Power iteration with two-sided bounds for the Bose–Hubbard model on the complete bipartite graph of 2 + 3 sites

The bonds ⟨ij⟩ are 1–3, 1–4, 1–5, 2–3, 2–4, 2–5. N bosons have H = −Σ t(bᵢ†bⱼ + bⱼ†bᵢ) + Σ U nᵢ(nᵢ − 1)/2. Enclose the lowest eigenvalue E₀ for
  (a) N = 3; t = 1; U = −1
  (b) N = 3; t = 1; U = 2
  (c) N = 3; t = 2; U = 3

Bounds are rounded outwards (lower ones down, upper ones up). Percentages come from the rounded numbers as printed.

(a) Use the symmetric wavefunction ψ of the N positions, labelled by the sites' occupations. A hop from a site with n bosons then carries a factor n. No off-diagonal element is positive, so by Perron–Frobenius some ground state is nonnegative and has every symmetry. Up to the site permutations (3 4 5), (1 2) and (3 4), the amplitudes (with their weights) are ψ₁ on 30000 (2), ψ₂ on 21000 (6), ψ₃ on 20100 (18), ψ₄ on 11100 (18), ψ₅ on 10200 (18), ψ₆ on 10110 (36), ψ₇ on 00300 (3), ψ₈ on 00210 (18), ψ₉ on 00111 (6). The weight w counts the configurations that share an amplitude, times N!/Π nᵢ!. H is symmetric for the squared norm Σ wψ², and ⟨H⟩ = Σ wψ(Hψ)/Σ wψ². On the amplitudes, H acts as
  (Hψ)₁ = −3ψ₁ − 9ψ₃
  (Hψ)₂ = −ψ₂ − 3ψ₃ − 6ψ₄
  (Hψ)₃ = −ψ₁ − ψ₂ − ψ₃ − 2ψ₅ − 4ψ₆
  (Hψ)₄ = −2ψ₂ − 2ψ₅ − 4ψ₆
  (Hψ)₅ = −2ψ₃ − 2ψ₄ − ψ₅ − ψ₇ − 2ψ₈
  (Hψ)₆ = −2ψ₃ − 2ψ₄ − 2ψ₈ − ψ₉
  (Hψ)₇ = −6ψ₅ − 3ψ₇
  (Hψ)₈ = −2ψ₅ − 4ψ₆ − ψ₈
  (Hψ)₉ = −6ψ₆

For any positive ψ, E₀ lies between the least and the greatest ratio Hψ/ψ (Collatz–Wielandt), taken entry by entry. A well-chosen constant minus H amplifies the ground state, at least for the first few steps. Apply −2 − H repeatedly, removing common factors. Each row gives valid bounds, rounded outwards, with the first entry that sets each, and the best are kept:
ψ | Hψ | least ratio | greatest ratio
(1, 1, 1, 1, 1, 1, 1, 1, 1) | (−12, −10, −9, −8, −8, −7, −9, −7, −6) | −12.0000 (ψ₁) | −6.0000 (ψ₉)
(10, 8, 7, 6, 6, 5, 7, 5, 4) | (−93, −65, −57, −48, −49, −40, −57, −37, −30) | −9.3000 (ψ₁) | −7.4000 (ψ₈)
(73, 49, 43, 36, 37, 30, 43, 27, 22) | (−606, −394, −359, −292, −292, −234, −351, −221, −180) | −8.3489 (ψ₃) | −7.8000 (ψ₆)
(460, 296, 273, 220, 218, 174, 265, 167, 136) | (−3837, −2435, −2161, −1724, −1803, −1456, −2103, −1299, −1044) | −8.3679 (ψ₆) | −7.6764 (ψ₉)
The last ψ has ⟨H⟩ = −47924733/5930639 ≤ −8.0808.

Hence −8.3489 ≤ E₀ ≤ −8.0808, a gap of 5.3% of the trial energy's depth below the best unsymmetrized configuration (at −3). Numerically (uncertified) E₀ ≈ −8.0849, so the lower bound has 98% of the slack.

(b) Now
  (Hψ)₁ = 6ψ₁ − 9ψ₃
  (Hψ)₂ = 2ψ₂ − 3ψ₃ − 6ψ₄
  (Hψ)₃ = −ψ₁ − ψ₂ + 2ψ₃ − 2ψ₅ − 4ψ₆
  (Hψ)₄ = −2ψ₂ − 2ψ₅ − 4ψ₆
  (Hψ)₅ = −2ψ₃ − 2ψ₄ + 2ψ₅ − ψ₇ − 2ψ₈
  (Hψ)₆ = −2ψ₃ − 2ψ₄ − 2ψ₈ − ψ₉
  (Hψ)₇ = −6ψ₅ + 6ψ₇
  (Hψ)₈ = −2ψ₅ − 4ψ₆ + 2ψ₈
  (Hψ)₉ = −6ψ₆

Apply 4 − H repeatedly:
ψ | Hψ | least ratio | greatest ratio
(1, 1, 1, 1, 1, 1, 1, 1, 1) | (−3, −7, −6, −8, −5, −7, 0, −4, −6) | −8.0000 (ψ₄) | 0.0000 (ψ₇)
(7, 11, 10, 12, 9, 11, 4, 8, 10) | (−48, −80, −60, −84, −46, −70, −30, −46, −66) | −7.5000 (ψ₇) | −5.1111 (ψ₅)
(38, 62, 50, 66, 41, 57, 23, 39, 53) | (−222, −422, −310, −434, −251, −363, −108, −232, −342) | −6.8065 (ψ₂) | −4.6956 (ψ₇)
(374, 670, 510, 698, 415, 591, 200, 388, 554) | (−2346, −4378, −3218, −4534, −2562, −3746, −1290, −2418, −3546) | −6.5344 (ψ₂) | −6.1734 (ψ₅)
The last ψ has ⟨H⟩ = −234147036/36770078 ≤ −6.3678.

Hence −6.5344 ≤ E₀ ≤ −6.3678, a gap of 2.6% of the trial energy's depth below the best unsymmetrized configuration (at 0). Numerically E₀ ≈ −6.3698, so the lower bound has 99% of the slack.

(c) Now
  (Hψ)₁ = 9ψ₁ − 18ψ₃
  (Hψ)₂ = 3ψ₂ − 6ψ₃ − 12ψ₄
  (Hψ)₃ = −2ψ₁ − 2ψ₂ + 3ψ₃ − 4ψ₅ − 8ψ₆
  (Hψ)₄ = −4ψ₂ − 4ψ₅ − 8ψ₆
  (Hψ)₅ = −4ψ₃ − 4ψ₄ + 3ψ₅ − 2ψ₇ − 4ψ₈
  (Hψ)₆ = −4ψ₃ − 4ψ₄ − 4ψ₈ − 2ψ₉
  (Hψ)₇ = −12ψ₅ + 9ψ₇
  (Hψ)₈ = −4ψ₅ − 8ψ₆ + 3ψ₈
  (Hψ)₉ = −12ψ₆

Apply 6 − H repeatedly:
ψ | Hψ | least ratio | greatest ratio
(1, 1, 1, 1, 1, 1, 1, 1, 1) | (−9, −15, −13, −16, −11, −14, −3, −9, −12) | −16.0000 (ψ₄) | −3.0000 (ψ₇)
(15, 21, 19, 22, 17, 20, 9, 15, 18) | (−207, −315, −243, −312, −191, −260, −123, −183, −240) | −15.0000 (ψ₂) | −11.2352 (ψ₅)
(297, 441, 357, 444, 293, 380, 177, 273, 348) | (−3753, −6147, −4617, −5976, −3771, −4992, −1923, −3393, −4560) | −13.9388 (ψ₂) | −10.8644 (ψ₇)
The last ψ has ⟨H⟩ = −211317687/16091649 ≤ −13.1321.

Hence −13.9388 ≤ E₀ ≤ −13.1321, a gap of 6.1% of the trial energy's depth below the best unsymmetrized configuration (at 0). Numerically E₀ ≈ −13.1454, so the lower bound has 98% of the slack.